The order of the low levels of LiH₄⁵⁺ (centred tetrahedron, R = 1.5 bohr)

Two electrons move in the continuum around fixed nuclei: Li, H(2), H(3) and H(4) form a regular tetrahedron, at a distance R from H(1) at its centre, where R = 1.5. In atomic units Ĥ = h₁ + h₂ + 1/r₁₂, with h = −∇²/2 − 1/r_H(1) − 3/r_Li − 1/r_H(2) − 1/r_H(3) − 1/r_H(4). Energies omit the nuclear repulsion, 3·1/1.5 + 3/1.5 + 3·1/2.4495 + 3·3/2.4495 ≈ 8.899. The point group is C3v, with H(1) at (0, 0, 0.43), Li at (0, 0, −1.07) and H(2) at (1.41, 0, 0.93) and the others placed by symmetry. Levels are numbered 1¹A₁, 2¹A₁, … in each sector. How much of their order can be proved?

Bounds are rounded outwards (lower ones down, upper ones up). Gaps come from the printed numbers.

The states of h below −1.19 are counted by the eigenvalues above 1 of its Birman–Schwinger kernel. Expanding that in 1925 Sturmians, with a bound on the rest, shows that eigenvalue number 28 is at most 0.954, so there are only 27: 10×a₁ + 8×e + a₂. Gaussian orbitals |i⟩ approximate those, and 2×e + 3×a₁ more allow for correlation. Bounds on their residuals prove h ≥ Σ eᵢ|i⟩⟨i| − 1.19(1 − P), where P projects on all 34. These are the main ones used below, with their radius about the centre of charge, their mean inverse distance from each kind of centre (which shows where they sit) and their e:

orbital | √⟨r²⟩ | ⟨1/r_H(1)⟩ | ⟨1/r_Li⟩ | ⟨1/r_H(2)⟩ | e
1a₁ | 1.17 | 0.70 | 2.96 | 0.42 | −6.417
2a₁ | 1.18 | 1.40 | 0.76 | 0.66 | −4.088
1e | 1.65 | 0.72 | 0.64 | 0.61 | −3.140
3a₁ | 1.91 | 0.77 | 0.67 | 0.59 | −2.685
4a₁ | 2.1 | 0.57 | 0.77 | 0.42 | −2.515
2e | 2.0 | 0.57 | 0.68 | 0.57 | −2.498
5a₁ | 2.4 | 0.68 | 0.62 | 0.45 | −2.169
3e | 2.2 | 0.53 | 0.46 | 0.48 | −2.065

Without repulsion a configuration has its bare energy, the sum of its e. A state with an electron outside P is only known to lie above −6.417 − 1.19 = −7.607, a ceiling on every bound from these orbitals. Bazley's projection restores part of the repulsion: by Cauchy–Schwarz, 1/r₁₂ is at least the operator that is (Q r₁₂ Q)⁻¹ on a set Q of configurations and 0 elsewhere, so that replacement lowers every level. Here Q holds all 1156 products, and the true Ĥ in the same space gives upper bounds (50 s). Each gap is relative to the level's distance below the one-electron ion at −6.417.

level | leading configuration (uncertified) | its bare energy | lower | upper | gap
1¹A₁ | (1a₁)² 95% | −6.417 − 6.417 = −12.834 | −11.298 | −11.146 | 3.2%
1³A₁ | 1a₁ 2a₁ 98% | −6.417 − 4.088 = −10.505 | −9.906 | −9.896 | 0.29%
2¹A₁ | 1a₁ 2a₁ 92% | −6.417 − 4.088 = −10.505 | −9.816 | −9.771 | 1.3%
1³E | 1a₁ 1e 94% | −6.417 − 3.140 = −9.557 | −9.012 | −9.002 | 0.39%
1¹E | 1a₁ 1e 91% | −6.417 − 3.140 = −9.557 | −8.993 | −8.979 | 0.55%
2³A₁ | 1a₁ 3a₁ 92% | −6.417 − 2.685 = −9.102 | −8.570 | −8.551 | 0.89%
3¹A₁ | 1a₁ 3a₁ 84% | −6.417 − 2.685 = −9.102 | −8.518 | −8.475 | 2.1%
3³A₁ | 1a₁ 4a₁ 93% | −6.417 − 2.515 = −8.932 | −8.386 | −8.374 | 0.61%
4¹A₁ | 1a₁ 4a₁ 80% | −6.417 − 2.515 = −8.932 | −8.338 | −8.303 | 1.9%
2³E | 1a₁ 2e 90% | −6.417 − 2.498 = −8.915 | −8.329 | −8.305 | 1.3%
2¹E | 1a₁ 2e 82% | −6.417 − 2.498 = −8.915 | −8.281 | −8.238 | 2.4%
4³A₁ | 1a₁ 5a₁ 89% | −6.417 − 2.169 = −8.586 | −8.060 | −8.041 | 1.2%
3³E | 1a₁ 3e 95% | −6.417 − 2.065 = −8.482 | −8.059 | −8.040 | 1.2%
3¹E | 1a₁ 3e 91% | −6.417 − 2.065 = −8.482 | −8.055 | −8.032 | 1.4%
5¹A₁ | 1a₁ 5a₁ 77% | −6.417 − 2.169 = −8.586 | −8.018 | −7.978 | 2.6%

The same calculation puts every other level at −7.781 or above, so exactly 5·1 + 3·2 + 4·3 + 3·6 = 41 states lie lower, counting each level's spin and spatial degeneracy. The proved order is 1¹A₁ < 1³A₁ < 2¹A₁ < 1³E < 1¹E < 2³A₁ < 3¹A₁ < 3³A₁ < {4¹A₁, 2³E} < 2¹E < {4³A₁, 3³E, 3¹E} < 5¹A₁, with overlapping enclosures in braces. Repulsion puts 3¹E below 5¹A₁, although 1a₁ 3e starts 0.104 above 1a₁ 5a₁.

Separate Temple–Lehmann bounds with correlated Gaussians narrow 1¹A₁ to [−11.158475, −11.158343], 1³A₁ to [−9.897260, −9.896977], 2¹A₁ to [−9.7778, −9.7762] and 1³E to [−9.00511, −9.00350].

Where one configuration makes up at least half of both a triplet and a singlet of the same symmetry, the best of these enclosures test Hund's rule. The means are those of the pure configuration in each spin:

configuration | levels | ⟨r₁₂⟩ | ⟨1/r₁₂⟩ | singlet − triplet | lower level
1a₁ 2a₁ | 1³A₁, 2¹A₁ | 1.80, 1.71 | 0.634, 0.770 | [0.119177, 0.121060] | triplet
1a₁ 1e | 1³E, 1¹E | 1.95, 1.89 | 0.604, 0.668 | [0.01050, 0.02611] | triplet
1a₁ 3a₁ | 2³A₁, 3¹A₁ | 2.23, 2.16 | 0.589, 0.696 | [0.033, 0.095] | triplet
1a₁ 4a₁ | 3³A₁, 4¹A₁ | 1.97, 1.95 | 0.594, 0.713 | [0.036, 0.083] | triplet
1a₁ 2e | 2³E, 2¹E | 2.06, 1.99 | 0.617, 0.708 | [0.024, 0.091] | triplet
1a₁ 5a₁ | 4³A₁, 5¹A₁ | 2.21, 2.19 | 0.551, 0.610 | [0.023, 0.082] | triplet
1a₁ 3e | 3³E, 3¹E | 2.48, 2.47 | 0.459, 0.467 | [−0.015, 0.027] | undecided